Bose–Hubbard model on the hexagonal close-packed lattice at fixed chemical potential: moment bootstrap

Each site of the infinite hexagonal close-packed lattice holds any number of bosons, n = b†b. A site has 6 in-plane bonds and 6 interlayer bonds.
H = −Σ_in-plane (b_i†b_j + h.c.) − ½ Σ_interlayer (b_i†b_j + h.c.) + 50 Σ n_i(n_i − 1) − 100 Σ n_i.
Bound e, the lowest energy per site over all particle numbers.

Bounds and proved ranges are rounded outwards (lower ends down, upper ends up). Gaps come from the rounded bounds.

For a first lower bound, dropping (b_i − b_j)†(b_i − b_j) ≥ 0 from every bond leaves 50n(n − 1) − 109n on each site. For n = 0, 1, 2, … this convex function starts 0, −109, −118, −27, 164, so e ≥ −118.

Trial states give the upper bounds −105.38 from a mean-field product with ⟨n⟩ = 1.53 and |⟨b⟩| = 0.84; −105.43 from a product of clusters of 4 sites.

The bootstrap works with the moments of a large periodic lattice's ground state, which stays a ground state when averaged over the space group, complex conjugation and the global phase. Let 1 be a neighbour of site 0 across an in-plane bond and 2 be a neighbour across an interlayer bond, and average over the choices. Then
e = −100⟨n⟩ + 50⟨b†²b²⟩ − 6⟨b₀†b₁⟩ − 3⟨b₀†b₂⟩.
Minimizing this under constraints that the ground state obeys gives a lower bound. For any operators O, the matrix ⟨O†O′⟩ is positive (positivity), and ⟨[H, O]⟩ = 0 (stationarity). As no O can lower the energy, the matrix G(O, O′) = ½⟨O†[H, O′] + O′†[H, O]⟩ is positive too (stability). For example,
G(b, b) = 100⟨n⟩ − 100⟨b†²b²⟩ + 6⟨b₀†b₁⟩ + 3⟨b₀†b₂⟩
G(b†, b†) = −100 + 100⟨n⟩ + 100⟨b†²b²⟩ − 6⟨b₀†b₁⟩ − 3⟨b₀†b₂⟩
G(n, n) = 6⟨b₀†b₁⟩ + 3⟨b₀†b₂⟩
G(b², b²) = 100⟨b†²b²⟩ − 200⟨b†³b³⟩ + 12⟨b₀†²b₀b₁⟩ + 6⟨b₀†²b₀b₂⟩
G(b†b², b†b²) = −200⟨b†³b³⟩ − 100⟨b†⁴b⁴⟩ + 12⟨b₀†²b₀b₁⟩ + 6⟨b₀†²b₀b₂⟩ + 6⟨b₀†³b₀²b₁⟩ + 3⟨b₀†³b₀²b₂⟩
G(b†², b†²) = −200 + 800⟨n⟩ + 1100⟨b†²b²⟩ + 200⟨b†³b³⟩ − 24⟨b₀†b₁⟩ − 12⟨b₀†b₂⟩ − 12⟨b₀†²b₀b₁⟩ − 6⟨b₀†²b₀b₂⟩
G(b, b†b²) = −100⟨b†³b³⟩ + 6⟨b₀†²b₀b₁⟩ + 3⟨b₀†²b₀b₂⟩

The first rung is positivity for the operators 1, b₀², b₀³, and b, b† and n on site 0 and its 12 neighbours. Later rungs add stationarity and stability, which grow with the moments in use, and these groups of operators with their adjoints (not counting any that the first rung has):
hops (24 operators): b_i†b_j, n_j on bonds at site 0
cubics (122 operators): b_i, n_i b_i, n_i b_j, b_i†b_j² on the hops' bonds
pairs (49 operators): b_i², b_i b_j there
quartics (73 operators): b_i†²b_i², b_i†²b_i b_j, n_i n_j there
integers: ⟨O†(n₀ − m)(n₀ − m − 1)O′⟩ is positive, for m = 0…3 and O of degree 2 or less
Each dual certificate is checked in interval arithmetic. Its residual is controlled by a priori bounds ⟨b†ᵏbᵏ⟩ ≤ 2.1, 2.3, 1.5, 0.27, … for k = 1, 2, …, which follow from G(bᵏ, bᵏ) ≥ 0.

Each row keeps the earlier constraints. Where there was a choice, the first column shows the gap that each candidate would leave, and the best was taken. Gaps to −105.43 are relative to the size of the best trial state's hopping energy, which is 6.38.
gap if added | added | moments | largest matrix | e ≥ | gap | seconds (other candidates excluded)
– | first rung | 19 | 14 | −126.41 | 329% | 0.03
– | stationarity and stability | 38 | 14 | −126.41 | 329% | 0.04
hops 130%, cubics 174%, pairs 329%, quartics 84%, integers 329%* | quartics | 293 | 87 | −110.82 | 84% | 0.4
hops 18%, cubics 27%, pairs 83%, integers 48% | hops | 1045 | 111 | −106.59 | 18% | 5
cubics 18%, pairs 18%, integers 15% | integers | 1045 | 111 | −106.36 | 15% | 6
cubics 14%, pairs 14% | cubics | 3135 | 111 | −106.31 | 14% | 76
– | pairs | 3135 | 111 | −106.30 | 14% | 110
The last rung has 138 stationarity equations. Its gap is 130%* without quartics, 61% without stability, 22% without hops, 18% without integers and still 14% without any one of cubics, pairs or stationarity. An asterisk means that the solver stalled short of the optimum, and the entry is the best that was certified with those constraints or some of them.

Some optimal moments of the first and last rungs follow. They are uncertified, and quantities at an optimum use their unrounded values. Extremizing a moment on the last rung, with the energy held below the best trial state's, proves a range for it. A dash marks a first-rung moment that isn't in e, or a range that wasn't calculated.
moment | first rung | last rung | proved range
⟨n⟩ | 1.59 | 1.55 | 1.35 to 1.74
⟨b†²b²⟩ | 0.94 | 1.13 | 0.71 to 1.50
⟨b₀†b₁⟩ | 1.59 | 0.82 | 0.62 to 0.89
⟨b₀†b₂⟩ | 1.590 | 0.783 | –
⟨n₀n₁⟩ | – | 2.375 | –
⟨b†³b³⟩ | – | 0.050 | –
At the last optimum, G(b, b†b²)² ≤ G(b, b) G(b†b², b†b²) reads 3.01² ≤ 49.9 × 6.03. The density is strictly between 1 and 2, which excludes a Mott insulator of integer filling. In all, −106.30 ≤ e ≤ −105.43. Fitted to the last rung's moments, the operator A ≈ b₀ + 5.04n₀b₀ − 1.42 Σ_in-plane b_j − 0.82 Σ_interlayer b_j + 0.64n₀ Σ_in-plane b_j + 0.43n₀ Σ_interlayer b_j − 0.2 Σ_in-plane n_j b_j − 0.18 Σ_interlayer n_j b_j has ⟨A†A⟩ = 0.045 before rounding, against 1.6 for its first term alone, so its square is a nearly tight constraint.

With stationarity, stability, quartics, hops and integers added, at other chemical potentials:
coefficient of Σ n | e ≥ | trial state's e | ⟨n⟩
−50 | −50.210 | −50.149 | 0.9976 to 1.0019
−75 | −75.202 | −75.149 | 0.998 to 1.014
−125 | −151.40 | −150.44 | 1.82 to 2.02
−150 | −201.06 | −200.44 | 1.961 to 2.062